Closed-walk bounds for the Kitaev model on the Kekulé honeycomb lattice, K = (2, 1)

Spins 1/2, with their three Pauli matrices Γ, sit on the infinite Kekulé honeycomb lattice. Its 2D cell has six sites (A1 to A6), and A6(0,−1) is A6 shifted by (0,−1) cells. Each cell's nine bonds form two symmetry classes:
class 1, K₁ = 2: A1–A2, A1–A4, A2–A3, A3–A6, A4–A5, A5–A6 (making hexagons)
class 2, K₂ = 1: A1–A6(0,−1), A2–A5(1,−1), A3–A4(1,0) (making dimers)
A site uses a different Γ for each of its bonds in H = Σ K ΓᵢΓⱼ. Bound the ground-state energy per site, e, without assuming a flux sector.

Bounds are rounded outwards (lower ones down, upper ones up), and any percentage after “over” down. Gaps come from the printed bounds.

Kitaev's mapping turns H into free Majorana fermions with conserved bond signs uᵢⱼ = −uⱼᵢ = ±1. For the best signs, e = −⟨|ε|⟩/2, averaged over the eigenvalues ε of Mᵢⱼ = iKuᵢⱼ. Row sums show |ε| ≤ 5. The moments μₙ = ⟨εⁿ⟩ count closed walks, and odd loops cancel against their reverses. Let w₁, w₂, w₃, w₄ be the mean product of iu around these loops, from −1 (π flux) to 1:
w₁: A1–A2–A3–A6–A5–A4, one hexagon a cell
w₂: A1–A4–A3(−1,0)–A2(−1,0)–A5(0,−1)–A6(0,−1), two hexagons a cell
w₃: A1–A2–A3–A6–A5–A4–A3(−1,0)–A2(−1,0)–A5(0,−1)–A6(0,−1), six decagons a cell
w₄: A1–A2–A5(1,−1)–A4(1,−1)–A3(0,−1)–A6(0,−1)–A5(0,−1)–A2(−1,0)–A3(−1,0)–A4, three decagons a cell
With ΣK² = 9 at A1,
  μ₂ = 9
  μ₄ = 129
  μ₆ = 2121 + 128w₁ + 32w₂
  μ₈ = 37377 + 5120w₁ + 1664w₂
  μ₁₀ = 687369 + 147840w₁ + 58560w₂ + 2560w₃ + 640w₄

Cauchy–Schwarz gives e ≥ −√μ₂/2 ≥ −1.5000. An even polynomial that touches t = |ε| from above at 2 and 4 uses more:
  2816 + 1200t² − 48t⁴ + t⁶ − 3456t = (t − 2)²(t − 4)²(44 + 12t + t²) ≥ 0.
Averaging gives 3456⟨|ε|⟩ ≤ 9545 + 128w₁ + 32w₂, which is at most 9705, at w₁ = 1 and w₂ = 1. So e ≥ −3235/2304 > −1.4041.

For a trial sector, take u = 1 along each bond as listed. Then w₁ = 1, w₂ = 1, w₃ = 1 and w₄ = 1, and this sector has μ₄ = 129 and μ₆ = 2281. Hölder's inequality gives e ≤ −√(μ₂³/μ₄)/2 ≤ −1.1886, and polynomials under |ε| of degree 8, 12, 16, 20 and 60 give −1.3382, −1.3724, −1.3823, −1.3860 and −1.3882. An uncertified band sum is −1.3883.

Any even polynomial above |ε| on [0, 5] bounds e from below once every loop is given its worst flux. A linear program picks one of each degree, and Sturm's theorem checks it. An entry keeps the bound of an earlier polynomial, of the same or a lower degree, where that is higher. The last two columns describe the uncertified optimum, and like the gap they use the loop relations.
degree | loop types | e ≥ | with loop relations | relative gap to −1.3882 | touches at t | w₁, w₂, w₃, w₄
2 | 0 | −1.5000 | −1.5000 | 8.1% | 3.0 | –
4 | 0 | −1.4262 | −1.4262 | 2.7% | 2.4, 5.0 | –
6 | 2 | −1.3999 | −1.3999 | 0.84% | 2.1, 4.4 | 1, 1
8 | 2 | −1.3942 | −1.3942 | 0.43% | 1.9, 4.0, 5.0 | 1, 1
10 | 4 | −1.3914 | −1.3914 | 0.23% | 1.8, 3.5, 4.7 | 1, 1, 1, 1
12 | 5 | −1.3903 | −1.3899 | 0.12% | 1.7, 3.0, 4.4, 5.0 | 1, 1, 1, 1
14 | 14 | −1.3897 | −1.3891 | 0.065% | 1.6, 2.6, 4.1, 4.8 | 1, 1, 1, 1
16 | 21 | −1.3897 | −1.3888 | 0.043% | 1.5, 2.5, 3.9, 4.6, 5.0 | 1, 1, 1, 1
18 | 57 | −1.3897 | −1.3886 | 0.029% | 1.5, 2.3, 3.6, 4.3, 4.9 | 1, 1, 1, 1
20 | 107 | −1.3897 | −1.3885 | 0.022% | 1.4, 2.2, 3.2, 4.1, 4.7, 5.0 | 1, 1, 1, 1
The 8036 loop relations at degree 20 are among the linear inequalities that follow when two loops' signs fix that of a third.

The best lower bound is the table's entry for degree 20 with loop relations, from a separate polynomial that isn't printed. So −1.3885 ≤ e ≤ −1.3882. At degree 20 with the loop relations, w₁ ≤ 0.99 would force e ≥ −1.3881, so over 99% of those hexagons have zero flux; and w₂ ≤ 0.91 would force e ≥ −1.3881, so over 95% of those hexagons have zero flux; and w₃ ≤ 0.91 would force e ≥ −1.3881, so over 95% of those decagons have zero flux. Only w₁, w₂ and w₃ were tested in this way.